10 repelling beads joined by 12 springs

Classical beads a to j move in three dimensions. Each of the springs ab, ai, bc, bi, cd, de, ef, ej, fg, fj, gh, hi has the energy r²/2, and each of the 45 pairs of beads adds 1/r², r being their distance. Springs can cross. Enclose the lowest energy E₀.

Bounds are rounded outwards (lower ones down, upper ones up), the best c down, and energies in other dimensions up. Gaps come from the printed bounds.

For any w > 0, 1/r² ≥ m(w) − wr²/2 with m = √(2w), and equality at w = 2/r⁴. Giving each pair a weight w leaves Σ m(w) plus a quadratic form in the positions, with the matrix Ω = L − L(w), where L is the springs' graph Laplacian and L(w) that of the weights. So Ω ⪰ 0 proves E₀ ≥ Σ m(w).

Equal weights. The degrees are 2, 3, 2, 2, 3, 3, 2, 2, 3, 2, and det(λ − L) = λ(λ − 4)(λ² − 3λ + 1)(λ² − 5λ + 3)(λ² − 5λ + 5)(λ² − 7λ + 11). Its lowest nonzero root, 0.38197, must cover the eigenvalue 10w of L(w), so w = 0.03819 (rounded down) and E₀ ≥ 12.43.

Paths. There are 12, 12, 12, 8, 1 pairs at graph distances D = 1, 2, 3, 4, 5. Try w = c/D⁴. By Cauchy–Schwarz a pair's r² is at most D times the sum of r² along a shortest path, so it loads each spring there by c/D³, shared equally among such paths. The loads, divided by c, are
bc de fg hi: 1 + 3/8 + 4/27 + 4/64 + (1/2)/125 = 1.5896
cd gh: 1 + 2/8 + 5/27 + 4/64 + (1/2)/125 = 1.5017
bi ef: 1 + 2/8 + 3/27 + 2/64 = 1.3924
ab ai ej fj: 1 + 1/8 + 1/27 + 1/64 + (1/2)/125 = 1.1817
Loads up to 1 keep Ω ⪰ 0, so c ≈ 0.6291. The unrounded c gives m ≈ 1.1217, 0.2804, 0.1246, 0.0701, 0.0449 and E₀ ≥ 18.92. Testing Ω directly allows c = 0.7075, for 20.07.

Free weights. E is convex in the Gram matrix of the beads, so its minimum in 9 dimensions is easy to find, and its unrounded distances give the best w, here rounded down.
pairs | D | r | w | m
ab ai ej fj | 1 | 1.237 | 0.855 | 1.30767
bc de fg hi | 1 | 1.380 | 0.552 | 1.05071
bi ef | 1 | 1.317 | 0.663 | 1.15152
cd gh | 1 | 1.348 | 0.606 | 1.10091
ac ah dj gj | 2 | 2.609 | 0.0431 | 0.29360
bd ce fh gi | 2 | 2.560 | 0.0465 | 0.30496
bh ci df eg | 2 | 2.448 | 0.0556 | 0.33347
ad ag cj hj | 3 | 3.779 | 0.0098 | 0.14000
be fi | 3 | 3.450 | 0.0141 | 0.16793
bg cf di eh | 3 | 3.262 | 0.0176 | 0.18762
ch dg | 3 | 3.104 | 0.0215 | 0.20736
ae af bj ij | 4 | 4.544 | 0.00468 | 0.09675
bf ei | 4 | 3.693 | 0.0107 | 0.14629
cg dh | 4 | 3.384 | 0.0152 | 0.17436
aj | 5 | 5.543 | 0.00211 | 0.06496
Ω has the diagonal 0.173, 0.781, 0.633, 0.633, 0.781, 0.781, 0.633, 0.633, 0.781, 0.173, and exact elimination finds only the positive pivots 0.173, 0.659, 0.365, 0.268, 0.193, 0.493, 0.331, 0.009, 0.0006. So E₀ ≥ 20.820. Weights of 14 digits (<0.01 s) give 20.831944, and with the best of 150 descents in 3D,
20.831944 ≤ E₀ ≤ 20.831945.

Relative to the upper bound, the gap is 40% with equal weights, 9.2% with paths, 3.7% with the best c and under 0.0001% with free weights. The relaxed optimum spans 2 dimensions (numerically), with Σx² = 29.1, 11.4 along its principal axes. In a ground state the form ½ Σ Ω_ij x_i·x_j of the 14-digit weights can't exceed their gap, 1×10⁻⁶. Past its lowest 3, the eigenvalues of that Ω exceed 0.13, so the squared distances from a plane sum to at most 2×10⁻⁵. In 1D the best found is 34.137.